Two-sided bounds on the lowest triplet M = 0⁺ level of charges −1, −1, +5/4 with masses 1, 1, ∞ in a plane

Particles 1, 2 and 3 have charges −1, −1, +5/4 and masses 1, 1, ∞, and move in a continuous plane, with 1/r potentials. The first two are identical, with spin ½. With ħ = 1,
H = p₁²/2 + p₂²/2 − 1.25/r₁ − 1.25/r₂ + 1/r₁₂,
where r₁ and r₂ are measured from particle 3.
The triplet M = 0⁺ sector has angular momentum 0, even parity under reflection and antisymmetry in the positions of 1 and 2. Its continuum starts at E∞ = −3.125, the 1s energy of the pair (1, 3). Enclose its lowest level E₁, relative to the binding energy B₁ = E∞ − E₁.

Bounds and the final ranges are rounded outwards (lower ends down, upper ends up). Gaps, shortfalls and percentages come from the printed numbers, unless stated otherwise.

Dropping the repulsion. Removing the positive term 1/r₁₂ lowers every level and leaves the hydrogenic energies −0.78125/(n₁ − ½)² − 0.78125/(n₂ − ½)², of which those with both particles above 1s lie in the continuum. So E₁ ≥ −3.47223 (1s2s), E₂ ≥ −3.25000 (1s3s) and E₃ ≥ −3.18878 (1s4s). These products are antisymmetrized. The radial functions begin 1s ∝ exp(−2.5r), 2s ∝ (1 − (5/3)r) exp(−(5/6)r), 3s ∝ (1 − 2r + 0.5r²) exp(−0.5r) and 4s ∝ (1 − (15/7)r + 0.765r² − 0.0607r³) exp(−(5/14)r).

Bazley's projection. Part of the repulsion can be put back: summed over the lowest j of these states, Cauchy–Schwarz gives 1/r₁₂ ≥ Σ |m⟩(D⁻¹)ₘₙ⟨n| with Dₘₙ = ⟨m|r₁₂|n⟩. For 1s2s, 1s3s and 1s4s,
D ≈ [2.84, −0.886, −0.381; −0.886, 7.61, −2.19; −0.381, −2.19, 14.8],
D⁻¹ ≈ [0.369, 0.0478, 0.0166; 0.0478, 0.143, 0.0225; 0.0166, 0.0225, 0.0713],
whose diagonal keeps 84%, 82% and 77% of their mean repulsions 0.437, 0.175 and 0.0928. Adding such a matrix, unrounded, to the j energies and diagonalizing gives the bounds below. States left out keep their energies, and are named in brackets where they set a bound.
j | up to | E₁ ≥ | E₂ ≥
1 | 1s2s | −3.25000 (1s3s) | −3.18878 (1s4s)
2 | 1s3s | −3.18878 (1s4s) | −3.16359 (1s5s)
3 | 1s4s | −3.16359 (1s5s) | −3.15326
4 | 1s5s | −3.15326 | −3.15083 (1s6s)
5 | 1s6s | −3.15326 | −3.14350 (1s7s)

Temple and Lehmann. Take the bound on E₂ as ρ = −3.1435. No level lies between E₁ and ρ, so (H − E₁)(H + 3.1435) ≥ 0. Any ψ with ⟨H⟩ < −3.1435 and variance σ² then gives E₁ ≥ ⟨H⟩ − σ²/(−3.1435 − ⟨H⟩). Temple's bound uses the lowest Rayleigh–Ritz function, and Lehmann's the function that maximizes the right-hand side, among
ψ = P(Ω) exp(−2.5r₁ − 0.55r₂) + P(Ω − 2) exp(−2.9r₁ − 2.9r₂) − (1 ↔ 2),
where each P(n) is a polynomial of degree n in r₁, r₂, r₁₂ (absent for n < 0). In a plane 1/r isn't square-integrable, so ‖Hψ‖ is finite only if the poles cancel. P is therefore restricted so that each term has the logarithmic slopes −2.5 in r₁, −2.5 in r₂ and 1 in r₁₂ at every contact where it doesn't vanish. The last is only a convenience, skipped for equal exponents, since the exchange term puts a node at r₁₂ = 0. The first that qualifies is, to three digits,
(1 − 1.95r₂ + r₁₂ − 1.95r₂r₁₂) exp(−2.5r₁ − 0.55r₂) − (1 ↔ 2).
For φ = exp(−2.5r₁ − 0.55r₂), with θᵢ the angle at particle i,
Hφ/φ ≈ −3.27625 − 0.975/r₂ + 1/r₁₂,
[H, r₁₂]φ/φ ≈ −1/r₁₂ + 2.5 cos θ₁ + 0.55 cos θ₂,
so a factor 1 + r₁₂ cancels φ's pole at r₁₂ = 0. In ψ the exchange term adds a node there, which changes that factor to 1 + (1/3)r₁₂. The table gives the Ritz upper bound, that function's variance, the two lower bounds, and the gap from Lehmann to Ritz.
Ω | terms | Ritz | σ² | Temple | Lehmann | gap/B₁ | seconds
2 | 2 | −3.138 | 0.0353 | – | – | – | 0.1
3 | 9 | −3.1469 | 0.00730 | −5.3 | −3.66 | 20 | 0.1
4 | 21 | −3.1504 | 3.78e-4 | −3.206 | −3.168 | 0.68 | 0.2
5 | 42 | −3.1506 | 3.85e-4 | −3.205 | −3.1552 | 0.18 | 0.4
6 | 72 | −3.15076 | 3.224e-5 | −3.1553 | −3.15098 | 0.0085 | 0.9
7 | 113 | −3.150778 | 8.88e-6 | −3.1520 | −3.150829 | 0.0020 | 2
8 | 166 | −3.1507810 | 1.40e-6 | −3.15098 | −3.1507870 | 2.3e-4 | 3
9 | 233 | −3.1507815 | 2.70e-7 | −3.150819 | −3.1507828 | 5.0e-5 | 5
Up to Ω = 2 the Ritz value exceeds −3.1435, so no lower bound is given. At Ω = 3, by the unrounded values, Lehmann gives up about 5.8e-4 in ⟨H⟩ to cut σ² from 0.00730 to 0.00146. Interval arithmetic certifies −3.1507828 ≤ E₁ ≤ −3.1507815, and the upper bound gives the scale B₁ ≈ 0.02578.

Uncertified moments of three trial functions for E₁:
function | Ritz, Ω = 3 | Lehmann, Ω = 3 | Ritz, Ω = 9
⟨r₁⟩ = ⟨r₂⟩ | 3.341 | 3.266 | 4.054
⟨r₁₂⟩ | 6.297 | 6.147 | 7.722
⟨1/r₁₂⟩ | 0.1920 | 0.1947 | 0.1724

What mattered for E₁. With the space at Ω = 7 restricted in one way at a time, the unrounded bounds lie this far from the unrounded Ritz value at Ω = 9, in units of B₁:
restriction | terms | Ritz above | Lehmann below
full space | 113 | 1.3e-4 | 0.0018
without exp(−2.9r₁ − 2.9r₂) | 97 | 1.9e-4 | 0.0095
Lifting the cusp conditions, at the price of an infinite variance, takes the Ritz excess from 0.0042 to 0.0019 at Ω = 5 (63 terms), from 6.8e-4 to 3.6e-4 at Ω = 6 (97 terms) and from 1.3e-4 to 6.1e-5 at Ω = 7 (142 terms).

Bazley's slack. At j = 5, with an eigenvector of about 0.743 1s3s − 0.647 1s2s − 0.17 1s4s + 0.0079 1s5s + …, the bound E₁ ≥ −3.15326 falls short of the best upper bound by 0.096 B₁. By the unrounded bounds, adding the single state 2s3s recovers 0.011% of the shortfall and 2p3p 5.6%. These gains needn't add, and these states together recover 5.8%.

What follows. Far out, the outer particle feels −0.25/r, so B = 0.03125/ν² defines an effective quantum number ν. The last 3 columns show how far each lower bound falls short of the best upper one, divided by that level's scale.
k | Bₖ | ν | no repulsion | Bazley | Lehmann
1 | 0.0257815 to 0.0257828 | 1.100 to 1.101 | 12 | 0.096 | 5.0e-5